Is BrCN linear or bent?

Let ρ be the departure of the Br–C–N angle of BrCN from 180°, in radians, and model the bend as motion in a whole plane with radius ρ. In cm⁻¹,

H = −3.75∇² + V, V = 8122ρ² + 85ρ⁴.

V was fitted to CCSD(T)/def2-TZVPP energies along a relaxed scan to ρ = 0.8 (rms error 2 cm⁻¹), and K = 3.75 comes from the mass-weighted length of that path's inner part; the rounded numbers define H. Its levels E(n, ℓ) have n radial nodes and angular momentum ℓ. Bound γ = 1 − 4[E(0,1) − E(0,0)]/[E(1,0) − E(0,0)], which is −1 for a harmonic linear molecule and +1 for a rigidly bent one. All claims are about this model, not about experiment.

Bounds, including derived ones, are rounded outwards (lower ones down, upper ones up). Slacks come from the printed numbers.

V is lowest at 180°, with harmonic quantum 2√(3.75·8122) = 349.0. Put t = ρ². The uncertainty relation in sector ℓ is ⟨−∇²⟩⟨t⟩ ≥ (ℓ + 1)², so a line under V(t) gives a bound. V exceeds its tangent at t = b by 85(t − b)². For ℓ = 0, b = 0.02 gives −0.0340 + 2√(3.75·8125.4), so E(0,0) ≥ 349.080. For ℓ = 1, b = 0.04 gives −0.1360 + 4√(3.75·8128.8), so E(0,1) ≥ 698.239. For ℓ = 2, b = 0.06 gives −0.306 + 6√(3.75·8132.2), so E(0,2) ≥ 1047.47.

From above, the radial function ρ^p exp(−kt) has ⟨tʲ⟩ = (p + 1)…(p + j)/(2k)ʲ and kinetic energy 2Kk(1 + ℓ²/p), or 2Kk at ℓ = 0. For ℓ = 0, p = 0 and k = 23.3 give kinetic energy 174.75000 and ⟨V⟩ = 174.29185 + 0.07828, so E(0,0) ≤ 349.1202. For ℓ = 1, p = 1 and k = 23.3 give kinetic energy 349.50000 and ⟨V⟩ = 348.58369 + 0.23485, so E(0,1) ≤ 698.3186. For ℓ = 2, p = 2 and k = 23.3 give kinetic energy 524.25000 and ⟨V⟩ = 522.87554 + 0.46971, so E(0,2) ≤ 1047.5953.

Barta's bound, the least local energy Hψ/ψ of a nodeless radial function, can follow the shape of V. The function exp(−23.35851t)(1 + 1.5t)^0.056 has local energy

(349.118 + 1047.59t + 774.745t² + 114.825t³ + 191.25t⁴)/(1 + 1.5t)²,

which dips to 349.11765 at t = 0 and 349.11773 at t = 0.042. The table gives its minimum, checked by Sturm's theorem, and each bound's slack, which is its distance to the opposite bound in the last row of the final table, relative to the zero-point energy 349.1.

ℓ | Barta's function | bound | slack | slack of the tangent | slack from above
0 | exp(−23.35851t)(1 + 1.5t)^0.056 | 349.1176 | 0.00069% | 0.011% | 6.0×10⁻⁵%
1 | ρ exp(−23.38041t)(1 + 1.23t)^0.084 | 698.3127 | 0.0016% | 0.023% | 6.3×10⁻⁵%
2 | ρ² exp(−23.61461t)(1 + 0.372t)^0.9 | 1047.5914 | 0.0011% | 0.036% | 5.7×10⁻⁵%

E(1,0) has a node, so Barta's bound does not reach it. Write V = −0.799765 + 8138.49ρ² + 85(ρ² − 0.097)², and replace the square of R = ρ² − 0.097 by RPR ≤ R², where P projects on N states of the oscillator in front, as Bazley and Fox do. That lowers every level and leaves a finite matrix. With Ritz values from above, in N + 1 states:

N | E(0,0) | E(0,1) | E(0,2) | E(1,0) | γ | time
1 | [349.080, 349.121] | [698.240, 698.319] | [1047.47, 1047.60] | [1047.42, 1047.68] | [−1.0006, −0.9989] | 10 ms
2 | [349.11999, 349.12000] | [698.31838, 698.31839] | [1047.5951, 1047.5952] | [1047.51, 1047.68] | [−1.00002, −0.99953] | 10 ms
3 | [349.11999, 349.12000] | [698.31838, 698.31839] | [1047.5951, 1047.5952] | [1047.6735, 1047.6736] | [−0.999552, −0.999550] | 10 ms

So in this model BrCN is close to the linear limit. E(1,0) − E(0,2), which is zero for an oscillator, lies in [0.07830, 0.07850]; first order in 85ρ⁴ gives 2·85·3.75/8122 = 0.0785.

Gaps and ratios use the printed bounds unless stated. Intermediate decimals and uncertified values are each rounded from full precision. The verdict uses the row N = 3.